Branching on symmetry in a 2-RDM bound: two empty orbitals and four lone pairs of selenoformaldehyde with its C–Se bond stretched to 3.00 Å

Selenoformaldehyde (CH₂Se, SMILES C=[Se]), with its C–Se bond stretched from 1.74 to 3.00 Å. It lies in the yz plane. We keep 8 electrons in 6 localized RHF/def2-SVP orbitals, and freeze the other 34. Filled in the mean field: 1 = sp(C), 2 = s(Se), 3 = px(Se), 4 = py(Se). Empty: 5 = px(C), 6 = pz(Se).

H = Σ h_pq E_pq + ½ Σ (pq|rs)(E_pq E_rs − δ_qr E_ps), where E_pq = a_p†a_q + b_p†b_q, and a and b annihilate up and down electrons. Our bounds are for this finite model, defined by these rounded integrals, with h_pq = h_qp, (pq|rs) = (qp|rs) = (rs|pq) and all others zero. All energies are in millihartree.
h11 = −2318, h22 = −3225, h33 = −2641, h44 = −2645, h55 = −1911, h66 = −2645, h12 = −47, h16 = −157, h26 = −95, h35 = 48
(11|11) = 585, (11|22) = 216, (11|33) = 209, (11|44) = 208, (11|55) = 509, (11|66) = 270, (22|22) = 483, (22|33) = 428, (22|44) = 429, (22|55) = 171, (22|66) = 418, (33|33) = 420, (33|44) = 373, (33|55) = 170, (33|66) = 365, (44|44) = 423, (44|55) = 168, (44|66) = 366, (55|55) = 607, (55|66) = 219, (66|66) = 407
(12|12) = 5, (13|13) = 2, (14|14) = 2, (15|15) = 58, (16|16) = 46, (23|23) = 94, (24|24) = 94, (25|25) = 1, (26|26) = 87, (34|34) = 24, (35|35) = 3, (36|36) = 23, (46|46) = 23, (56|56) = 5
(11|12) = 7, (11|16) = −98, (11|26) = 46, (11|35) = 20, (22|12) = −1, (22|16) = 55, (22|26) = −3, (22|35) = −20, (33|16) = 44, (33|26) = 3, (33|35) = −20, (44|16) = 45, (44|26) = 3, (44|35) = −16, (55|12) = 1, (55|16) = −98, (55|26) = 33, (55|35) = 27, (66|12) = 3, (66|16) = 37, (66|26) = 7, (66|35) = −12
(12|16) = 2, (12|26) = 20, (12|35) = 1, (13|15) = 6, (13|36) = 6, (13|56) = −2, (14|46) = 6, (15|23) = 5, (15|25) = −2, (15|36) = 1, (15|56) = −16, (16|26) = −3, (16|35) = −9, (23|25) = −8, (23|36) = 3, (24|46) = 3, (26|35) = 3, (34|45) = −2, (36|56) = −2

We want a narrow window on the energy E of the lowest singlet. Does symmetry help more than further positivity conditions? The variational 2-RDM (two-electron reduced density matrix) lower bound, or bootstrap, is a semidefinite program. Its unknowns are the one- and two-body moments (expectation values), and it minimizes ⟨H⟩ under conditions that the true state meets. The moments that it finds, the minimizer, need not be those of any state. They can be taken real, and averaged over spin rotations and the changes of orbitals' signs that leave H unchanged. We start with the sum rules ⟨N⟩ = 8, ⟨E_pq N⟩ = 8⟨E_pq⟩ and ⟨S²⟩ = 0, and with ⟨O†O⟩ ≥ 0 for every O that removes two electrons (the P condition), adds two (Q) or moves one (G). Our plan from the start is to branch on a symmetry. In the first step we compare that with some cheap conditions, and then we set a target for the gap. At each later step we try further conditions, going on to larger ones, up to a limit, if none gains much. We shortlist them by their results, and from that list keep the cheapest that meets the target, or else the cheapest that gains at least three quarters as much as the best.

For orbital 1, say, α1 = a1†a1, β1 = b1†b1, α1′ = 1 − α1, n1 = E11, m1 = 2 − n1, q1 = n1 − 1, S1 is its spin, and z1, s1 and d1 project on zero, single and double occupation. A configuration lists the number of electrons in each orbital. The upper bound comes from a trial state, here the lowest singlet eigenvector, at −12801.199. Its main configurations, with their weights rounded down, are 121211 61.3%, 221210 27.2%, 222200 8.4%, 122201 1.2%, 021212 0.76%, 211211 0.21%. Numbers are computed in floating point unless they are called proved. Proved bounds are rounded outwards. Unproved energies and gains can be off by 1 in their last digit, as we round them so that they add up. Working uses the printed numbers, an expectation value given without working uses the unrounded moments, and a 0 may be a small number rounded.

Step 1. P, Q and G give −12806.200, which leaves a gap of 5.001. We show a few of the moments, rounded, in units of 10⁻⁴. We mostly pick ones that differ a lot from the trial state's, or that a test below depends on.
moment | meaning | trial state | minimizer
m1 | holes in sp(C) | 6471 | 5995
m4 | holes in py(Se) | 14 | 1106
s3 | px(Se) singly occupied | 8966 | 7428
z1 | sp(C) empty | 99 | 264
S4·S5 | spin correlation of py(Se) and px(C) | 0 | −823
E61² | a pair from sp(C) to pz(Se) | −1106 | −1732
E64² | a pair from py(Se) to pz(Se) | −242 | −1178
Against the trial state, the minimizer changes the terms of H that move no electrons by +2.91. Among the others, it saves most on moving a pair from sp(C) to pz(Se) (−2.88), then a pair from py(Se) to pz(Se) (−2.15), then a pair from sp(C) to px(C) (−2.07).

To find the numbered tests, we scan thousands of simple inequalities at the minimizer, and pick a few that it breaks, favouring short ones with a large estimated gain.

(1) The spin of px(C) can couple to sp(C) only while that holds one electron, and S1·S5 is −¾ in a singlet and ¼ in a triplet. So S1·S5 ≤ ¼ s1.
⟨¼ s1 − S1·S5⟩ = ¼(5468) − 1435 = −68, which is impossible. The trial state gives 51. Mixing in 68/119 ≈ 57% of the trial state would repair it, so alone it can close at most that much of the gap.

Erdahl's T1 condition is ⟨O†O + OO†⟩ ≥ 0 for any sum O of products of three annihilators. The three-body terms cancel. T2 is like T1, but for products of a creator followed by two annihilators. Three sets in braces give the orbitals for each of O's three factors. Doublet or quartet limits O to that spin. We can ask that a few orbitals have a positive reduced density matrix, with only the electron numbers and spins that the other orbitals can complete. Its higher moments are new unknowns, shared with any other condition on those orbitals.
A condition's cost is its number of Lagrange multipliers: one for an equation or inequality, and r(r + 1)/2 for each spin block with r rows, which makes 2034 for P, Q and G. Its least eigenvalue is that of its matrix at the current minimizer, in the moments' units, with a row for each distinct product of operators. Its gain is the rise in the bound when we add it and solve again. A density matrix has a row for each allowed state. Higher moments are chosen to make the least eigenvalue as large as possible, even where kept conditions share them.
To search for good orbitals for a type of condition, we estimate the gains of many choices, solve with up to three of the most promising, and list the best. Other candidates may just take the orbitals of a numbered test. In all we solve with 8 conditions, and list 5.
condition | cost | least eigenvalue | gain
(1) alone | 1 | – | 0.306
(1) for every choice of orbitals | 30 | – | 0.306
quartet T2 on {1,3,5}†{1,6}{5,6} | 45 | −201 | 0.893
density matrix of {1,5,6} | 91 | −35 | 2.575
T1 on {1,5}{1,6}{3,5,6} | 130 | −234 | 2.384

Now consider symmetry. Every term of H changes the number of electrons in {4}, {3,5} or {1,2,6} by an even amount, so an eigenstate can be taken to have a definite parity there, which is that of the number of singly occupied orbitals.
{4} is even in the trial state, which requires −s4 = 0. The minimizer has ⟨−s4⟩ = −931, which shows that it mixes in the other parity.
{3,5} is even in the trial state, which requires s3 − s5 = 0. The minimizer has ⟨s3 − s5⟩ = 7428 − 8278 = −850, which shows that it mixes in the other parity.
{1,2,6} is even in the trial state, which requires four inequalities. The minimizer does worst on s1 + s2 − s6 ≥ 0, with ⟨s1 + s2 − s6⟩ = 5468 + 24 − 5583 = −91, which shows that it mixes in the other parity.

We can add the density matrix of such a set with both parities, or branch: solve once with only its even states and once with only its odd ones, and take the lower of the two bounds.
orbitals | both parities | even | odd | gain
{4} | −12806.200 | −12805.655 | −12800.121 | 0.545
{3,5} | −12806.200 | −12805.682 | −12800.571 | 0.518
{1,2,6} | −12805.735 | −12805.556 | −12768.439 | 0.644
As planned, we branch. Going by the table, we pick {1,2,6}, which gains less than the best of the conditions above, even though we put a low cap on their cost. The density matrix with both parities already gives 0.465 of that gain. Adding all of T1 instead would gain 3.236 at a cost of 2695. The odd branch is already above the trial state, so only the even one needs more work, and its gap is 4.357. We set a target of 0.7. From now on, a density matrix keeps only the states that can occur in that branch.

Step 2.
moment | meaning | trial state | minimizer
z1 | sp(C) empty | 99 | 275
S1·S3 | spin correlation of sp(C) and px(Se) | −2780 | −1968
S1·S6 | spin correlation of sp(C) and pz(Se) | −3440 | −3726
S5·S6 | spin correlation of px(C) and pz(Se) | −2784 | −2017
E61 | an electron from sp(C) to pz(Se) | 4704 | 4838

The negative eigenvalues of the whole T1 matrix, over spin orbitals, add up to −2683 in those units, with most weight on products of the orbitals 156 (20%), 136 (14%), 135 (12%) and 356 (10%). Those of T2 add up to −16350, led by 3†15 (6%), 3†16 (5%), 5†36 (5%) and 1†15 (5%).

(2) This tests the spins and occupations of sp(C), px(C) and pz(Se) with the T2 operators u = b6†a5a6, v = b1†a1a5 and w = b5†a1a6, writing (u,v) for ⟨u†v + vu†⟩.
(u,u) = ⟨α5α6β6′ + α5′α6′β6⟩ = ⟨½ n6 − d6 + ⅔ S5·S6⟩ = ½(6299) − 298 + ⅔(−2017) ≈ 1507
(v,v) = ⟨α1β1′α5 + α1′β1α5′⟩ = ⟨½ m1 − z1 + ⅔ S1·S5⟩ = ½(6235) − 275 + ⅔(1479) = 3828.5
(w,w) = ⟨α1β5′α6 + α1′β5α6′⟩ = ⟨¼ m1 + ¼ n6 + ¼ m1q5 − ¼ m1n6 − ¼ q5n6 + ⅓ S1·S5 + ⅓ S1·S6 + ⅓ S5·S6⟩ = ¼(6235) + ¼(6299) + ¼(20) − ¼(6789) − ¼(−17) + ⅓(1479) + ⅓(−3726) + ⅓(−2017) ≈ 24.2
(u,v) = ⟨a1†b6†b1a6⟩ = ⟨−⅔ S1·S6⟩ = −⅔(−3726) = 2484
(u,w) = ⟨−a1†b6†b5a5⟩ = ⟨−½ E15E65⟩ = −½(−258) = 129
(v,w) = ⟨−a6†b1†b5a5⟩ = ⟨−½ E15E65⟩ = −½(−258) = 129
For O = 7u − 4v − 2w, (O,O) = 49(1507) + 16(3828.5) + 4(24.2) − 56(2484) − 28(129) + 16(129) ≈ −5456, which is impossible. The trial state gives 911. So alone it can close at most 5456/6367 ≈ 86% of the gap.

(3) W = 3 S1·S6 − 5 S1·S5 vanishes unless sp(C) has an unpaired electron. If only orbital 6 has one too, W ≥ −9/4, and if only 5 has, W ≥ −5/4. If both have, W is −½ in the quartet and −3 or 4 in the doublets. So W ≥ −3 s1.
⟨3 s1 + 3 S1·S6 − 5 S1·S5⟩ = 3(5686) + 3(−3726) − 5(1479) = −1515, which is impossible. The trial state gives 914.

Braces limit O to some orbitals.
We solve with 13 conditions, and list 7.
condition | cost | least eigenvalue | gain
(2) alone | 1 | – | 0.625
quartet T2 on {1,5,6} | 45 | −136 | 0.714
density matrix of {1,5,6} | 80 | −43 | 2.204
(2) for every choice of orbitals | 120 | – | 0.625
(3) for every choice of orbitals | 120 | – | 0.334
T2 on {3,5}†{1,3,6}{1,3,6} | 192 | −254 | 0.714
quartet T1 | 210 | 0.40 | 0.000
We keep the density matrix of {1,5,6}, and the gap falls to 2.153.

Step 3.
moment | meaning | trial state | minimizer
m4 | holes in py(Se) | 14 | 444
q3 | excess electrons in px(Se) | 969 | 1316
S4·S5 | spin correlation of py(Se) and px(C) | 0 | −228
E61 | an electron from sp(C) to pz(Se) | 4704 | 4751
E31E65 | electrons from sp(C) to px(Se) and from px(C) to pz(Se) | 209 | 1334

The negative eigenvalues of T1 add up to −1189, led by 155 (15%), 156 (12%), 355 (12%) and 115 (9%). Those of T2 add up to −6229, led by 3†15 (8%), 3†16 (6%), 1†36 (6%) and 6†15 (5%).

(4) This tests the amplitude for moving two electrons from sp(C) and px(C) to px(Se) and pz(Se) with the T2 operators u = b6†a5b5, v = a1†a3a5, w = b1†a3b5 and x = a3†a1a5.
(u,u) = ⟨α5β5β6′ + α5′β5′β6⟩ = ⟨½ + ½ q5 − ½ s5 − ½ q5n6⟩ = 148
(v,v) = ⟨α1′α3α5 + α1α3′α5′⟩ = ⟨¼ − ¼ q3 − ¼ q5 + ¼ m1q3 + ¼ m1q5 + ¼ q3q5 − ⅓ S1·S3 − ⅓ S1·S5 + ⅓ S3·S5⟩ = 831
(w,w) = ⟨β1′α3β5 + β1α3′β5′⟩ = ⟨¼ − ¼ q3 − ¼ q5 + ¼ m1q3 + ¼ m1q5 + ¼ q3q5 + ⅓ S1·S3 − ⅓ S1·S5 − ⅓ S3·S5⟩ = 2557
(x,x) = ⟨α1α3′α5 + α1′α3α5′⟩ = ⟨¼ − ¼ q3 + ¼ q5 + ¼ m1q3 − ¼ m1q5 − ¼ q3q5 − ⅓ S1·S3 + ⅓ S1·S5 − ⅓ S3·S5⟩ = 5468
(u,v) = ⟨−a3†b6†b5a1⟩ = ⟨−⅓ E31E65 − ⅙ E61E35⟩ = −336
(u,w) = ⟨−a3†b6†b1a5⟩ = ⟨−⅙ E31E65 − ⅓ E61E35⟩ = −4
(u,x) = ⟨−a1†b6†b5a3⟩ = ⟨−⅓ E13E65 − ⅙ E63E15⟩ = −324
(v,w) = ⟨a1†b5†b1a5⟩ = ⟨−⅔ S1·S5⟩ = −1014
(v,x) = 0
(w,x) = 0
For O = 14u + 9v + 4w + x, (O,O) = 196(148) + 81(831) + 16(2557) + 5468 + 252(−336) + 112(−4) + 28(−324) + 72(−1014) + 18(0) + 8(0) = −24501, which is impossible. The trial state gives 10433. So alone it can close at most 24501/34934 ≈ 70% of the gap.

T2′ extends T2 by letting each of its two squares add its own single annihilators, on any of the same orbitals, to O.
We solve with 25 conditions, and list 11.
condition | cost | least eigenvalue | gain
(4) alone | 1 | – | 0.070
(4) with any coefficients | 10 | −87 | 0.086
quartet T2 on {1,3,6} | 45 | −20 | 0.018
quartet T1 on {1,2,3,4,5} | 55 | 152 | 0.000
density matrix of {1,3,5} | 80 | −6.8 | 0.372
density matrices of {1,3,5} and {1,3,6} | 160 | −15 | 0.437
T2 on {1,6}†{1,6}{3,5} | 172 | −90 | 0.388
T1 on {1,6}{1,3,5}{3,5,6} | 181 | −127 | 0.630
T1 on {1,3,5,6} | 220 | −177 | 0.724
T2 on {1,6}†{3,5}{1,2,6} | 378 | −93 | 0.437
T2′ on {1,3,5}†{1,6}{1,5,6} | 573 | −117 | 0.336
We keep T1 on {1,6}{1,3,5}{3,5,6}, and the gap falls to 1.523.

Step 4.
moment | meaning | trial state | minimizer
m4 | holes in py(Se) | 14 | 264
q3n6 | excess electrons in px(Se) times electrons in pz(Se) | 128 | 410
S4·S5 | spin correlation of py(Se) and px(C) | 0 | −117
E13E65 | electrons from px(Se) to sp(C) and from px(C) to pz(Se) | 801 | 971
E61E53 | electrons from sp(C) to pz(Se) and from px(Se) to px(C) | 3803 | 4629
Against the trial state, the minimizer changes the terms of H that move no electrons by +1.32. Among the others, it saves most on moving two electrons from sp(C) and px(Se) to px(C) and pz(Se) (−1.51), then a pair from py(Se) to pz(Se) (−0.82), then a pair from s(Se) to pz(Se) (−0.51).

The negative eigenvalues of T1 add up to −333, led by 355 (31%), 156 (16%), 115 (10%) and 166 (9%). Those of T2 add up to −2089, led by 3†16 (11%), 5†16 (6%), 1†35 (5%) and 1†36 (4%).

(5) This tests the amplitude for moving an electron from sp(C) to pz(Se) with the T2 operators u = b3†a1a6, v = b6†a5a6, w = b1†a5a6 and x = b6†a1a5.
(u,u) = ⟨α1β3′α6 + α1′β3α6′⟩ = ⟨¼ m1 + ¼ n6 + ¼ m1q3 − ¼ m1n6 − ¼ q3n6 + ⅓ S1·S3 + ⅓ S1·S6 + ⅓ S3·S6⟩ = 24
(v,v) = ⟨α5α6β6′ + α5′α6′β6⟩ = ⟨½ n6 − d6 + ⅔ S5·S6⟩ = 1346
(w,w) = ⟨β1′α5α6 + β1α5′α6′⟩ = ⟨½ − ¼ m1 − ½ q5 − ¼ n6 + ¼ m1q5 + ¼ m1n6 + ¼ q5n6 + ⅓ S1·S5 + ⅓ S1·S6 + ⅓ S5·S6⟩ = 2328
(x,x) = ⟨α1α5β6′ + α1′α5′β6⟩ = ⟨½ − ¼ m1 + ½ q5 − ¼ n6 − ¼ m1q5 + ¼ m1n6 − ¼ q5n6 + ⅓ S1·S5 + ⅓ S1·S6 + ⅓ S5·S6⟩ = 1425
(u,v) = ⟨−a1†b6†b3a5⟩ = ⟨−⅙ E13E65 − ⅓ E63E15⟩ = −184
(u,w) = ⟨−a5†b3†b1a1⟩ = ⟨−½ E31E51⟩ = −78
(u,x) = ⟨−a6†b6†b3a5⟩ = ⟨−½ E63E65⟩ = 126
(v,w) = ⟨b6†b1 − b6†b1α5 − b6†b1α6⟩ = ⟨⅙ E61 − ½ E61n6 − ⅓ E61q5 − ⅙ E51E65⟩ = 1297
(v,x) = ⟨−a6†a1α5 + a6†a1β6⟩ = ⟨−⅙ E61 + ½ E61n6 − ⅙ E61q5 + ⅙ E51E65⟩ = −1117
(w,x) = ⟨a6†b6†b1a1⟩ = ⟨½ E61²⟩ = −581
For O = 11u + 5v − 2w + 2x, (O,O) = 121(24) + 25(1346) + 4(2328) + 4(1425) + 110(−184) − 44(−78) + 44(126) − 20(1297) + 20(−1117) − 8(−581) = −3330, which is impossible. The trial state gives 1762.

We solve with 20 conditions, and list 9.
condition | cost | least eigenvalue | gain
(5) with any coefficients | 10 | −22 | 0.028
density matrix of {1,3,5} | 80 | −5.2 | 0.092
T1 on {1,3,5,6} | 220 | −93 | 0.094
density matrices of {1,2,3}, {1,3,5} and {1,3,6} | 240 | −5.9 | 0.166
T2 on {1,3,6}†{1,5}{5,6} | 276 | −24 | 0.028
quartet T2 on {1,3,5,6} | 300 | −89 | 0.113
density matrix of {1,3,5,6} | 364 | −7.8 | 0.758
T1 on {1,2,3,5,6} | 875 | −96 | 0.202
T2 on {1,3,6}†{1,5,6}{1,3,5,6} | 1206 | −74 | 0.111
The last addition has cut the gain of T1 on {1,3,5,6} from 0.724 to 0.094. We keep the density matrix of {1,3,5,6}, and the gap falls to 0.765.

Step 5.
moment | meaning | trial state | minimizer
m4 | holes in py(Se) | 14 | 61
q3 | excess electrons in px(Se) | 969 | 1064
s3 | px(Se) singly occupied | 8966 | 8874
E62² | a pair from s(Se) to pz(Se) | −257 | −322
E64² | a pair from py(Se) to pz(Se) | −242 | −529

The negative eigenvalues of T1 add up to −47, led by 156 (32%), 115 (11%), 355 (10%) and 566 (9%).

We solve with 7 conditions, and list 4.
condition | cost | least eigenvalue | gain
density matrix of {1,2,5,6} | 159 | −1.1 | 0.467
quartet T1 | 210 | 0.01 | 0.000
density matrices of {1,2,3}, {1,2,4}, {1,2,5} and {1,3,4} | 320 | −0.04 | 0.118
T1 on {1,2,3,5,6} | 875 | −9.3 | 0.080
We keep the density matrix of {1,2,5,6}, and the gap falls to 0.298.

That meets the target. Without branching, the same additions and the density matrix of {1,2,6} with both parities would leave 0.306. For comparison, the even branch would leave 1.578 with all of T1 at a cost of 2695, or 0.507 with all of T2′ at a cost of 30201.

For the conditions that we kept, the Lagrange multipliers write H as a constant plus terms with nonnegative expectation values (a sum-of-squares certificate, too long to print). Rounding them and the trial state, checking in exact arithmetic and rounding the result outwards proves that the odd branch is at least −12768.440, and that −12801.498 ≤ E ≤ −12801.199.
Evaluating the certificate in the trial state shows where the remaining gap is, rounded so as to add up: 0.213 in Q, 0.066 in G, 0.001 in the density matrix of {1,2,6}, 0.010 in the density matrix of {1,3,5,6} and 0.008 in the density matrix of {1,2,5,6}. The other conditions have under 0.001 each.